A particle in a dodecomino

· · A · · · ·
· · B · · · ·
· · C · · · ·
· D E F G H I
J K · · · · ·
L · · · · · ·

A to L are unit squares. Bound the lowest eigenvalue λ of the continuum −∇² in the lettered region, with ψ = 0 on its walls. Then bound the probabilities of some well-occupied squares.

Bounds, including those on probabilities, are rounded outwards (lower ones down, upper ones up). Gaps and the probabilities' ranges come from the printed bounds.

Enlarging the region lowers λ, so the enclosing 7×6 box gives λ ≥ π²(1/49 + 1/36) ≥ 0.4755. Rounding it into a disc of the same area 12 also lowers it (Faber–Krahn), so λ ≥ 2.4048²π/12 ≥ 1.514. Along a wall-to-wall chord of length ℓ, the kinetic energy is at least π²/ℓ² per unit probability. Summed over the axis-parallel chords through a point, 1/ℓ² is 1/36 + 1/16 = 13/144 in E; 1/36 + 1/4 = 5/18 in D; 1/4 + 1/4 = 1/2 in J and K; 1/36 + 1 = 37/36 in F, G, H and I; 1/16 + 1 = 17/16 in A, B and C; 1/4 + 1 = 5/4 in L. So λ ≥ 13π²/144 ≥ 0.8910.

The inscribed 6×1 rectangle DEFGHI gives λ ≤ 37π²/36 ≤ 10.15. A better trial state mixes the normalized ground states of four rectangles, each extended by zero: u₁ on DEFGHI (6×1, level 10.15), u₂ on ABCE (1×4, level 10.49), u₃ on DK (1×2, level 12.34) and u₄ on JK (2×1, level 12.34). Where they overlap, (∫uᵢuⱼ, ∫∇uᵢ·∇uⱼ) is (0.0876, 0.0782) for u₁u₂; (0.0802, 0.220) for u₁u₃; (0.360, 1.78) for u₃u₄. These are rounded to the safe side, and ψ = 10u₁ + 7u₂ + 3u₃ + 2u₄ has ∫ψ² ≥ 183.396 and ∫|∇ψ|² ≤ 1734.938, so λ ≤ 9.461.

Hersch's method gives each shared edge its own number p, and adds p∫ψ² over that edge to the energy on one side and −p∫ψ² on the other, which changes nothing in total. Each square then separates into intervals with these Robin coefficients at their ends (∞ at walls), and λ is at least the lowest square's level. The table gives each interval's two coefficients and its ground state, with rounded constants and coordinates measured within the square, and adds up the exact levels, each rounded down.

square | x ends: ground state | y ends: ground state | level ≥
A | (∞, ∞): sin(πx) | (−2, ∞): sinh(1.92(1−y)) | 9.86 − 3.67 = 6.19
B | (∞, ∞): sin(πx) | (−2, 2): exp(−2y) | 9.86 − 4.00 = 5.86
C | (∞, ∞): sin(πx) | (−2, 2): exp(−2y) | 9.86 − 4.00 = 5.86
D | (∞, 0.3): sin(1.74x) | (0.2, ∞): sin(1.69(1−y)) | 3.03 + 2.85 = 5.88
E | (−0.3, 2): sin(0.831(1−x) + 0.39) | (∞, 2): sin(2.29y) | 0.68 + 5.23 = 5.91
F | (−2, 2): exp(−2x) | (∞, ∞): sin(πy) | −4.00 + 9.86 = 5.86
G | (−2, 2): exp(−2x) | (∞, ∞): sin(πy) | −4.00 + 9.86 = 5.86
H | (−2, 2): exp(−2x) | (∞, ∞): sin(πy) | −4.00 + 9.86 = 5.86
I | (−2, ∞): sinh(1.92(1−x)) | (∞, ∞): sin(πy) | −3.67 + 9.86 = 6.19
J | (∞, −0.8): sin(0.759x) | (2, ∞): sin(2.29(1−y)) | 0.57 + 5.23 = 5.80
K | (0.8, ∞): sin(1.96(1−x)) | (∞, −0.2): sin(1.43y) | 3.83 + 2.05 = 5.88
L | (∞, ∞): sin(πx) | (∞, −2): sinh(1.92y) | 9.86 − 3.67 = 6.19

Hence λ ≥ 5.80, set by J. Subdividing tightens this. Each row below uses the optimal p on its grid for the lower bound, and Rayleigh–Ritz with piecewise biquadratic functions for the upper one. Graded parts grow as 1:3:5:… from both ends.

parts per side | numbers p | functions | lower | upper | gap/upper | time
1 | 11 | 23 | 5.89 | 7.72 | 24% | 9 ms
2 equal | 70 | 141 | 6.66 | 7.61 | 12% | 20 ms
4 equal | 332 | 665 | 7.09 | 7.54 | 6.0% | 40 ms
8 equal | 1432 | 2865 | 7.31 | 7.51 | 2.7% | 0.2 s
8 graded | 1432 | 2865 | 7.389 | 7.486 | 1.3% | 0.2 s
16 graded | 5936 | 11873 | 7.455 | 7.483 | 0.37% | 0.5 s

The certificate's 5.80 closes 72% of the gap between Faber–Krahn's 1.514 and the upper bound 7.483.

Add a potential ±v where the ground state has probability P. As a trial state it gives λ(±v) ≤ λ ± vP, so with λ ≤ 7.483, Hersch's lower bounds on λ(+v) and λ(−v) confine P.

place | v | λ(+v) ≥ | λ(−v) ≥ | proved range of P | best trial state
E | 1 | 7.796 | 6.946 | 31.3% to 53.7% | 43.5%
D | 1 | 7.643 | 7.169 | 16.0% to 31.4% | 23.3%
K | 1 | 7.533 | 7.270 | 5.0% to 21.3% | 12.2%
C | 2 | 7.585 | 7.164 | 5.1% to 16.0% | 9.8%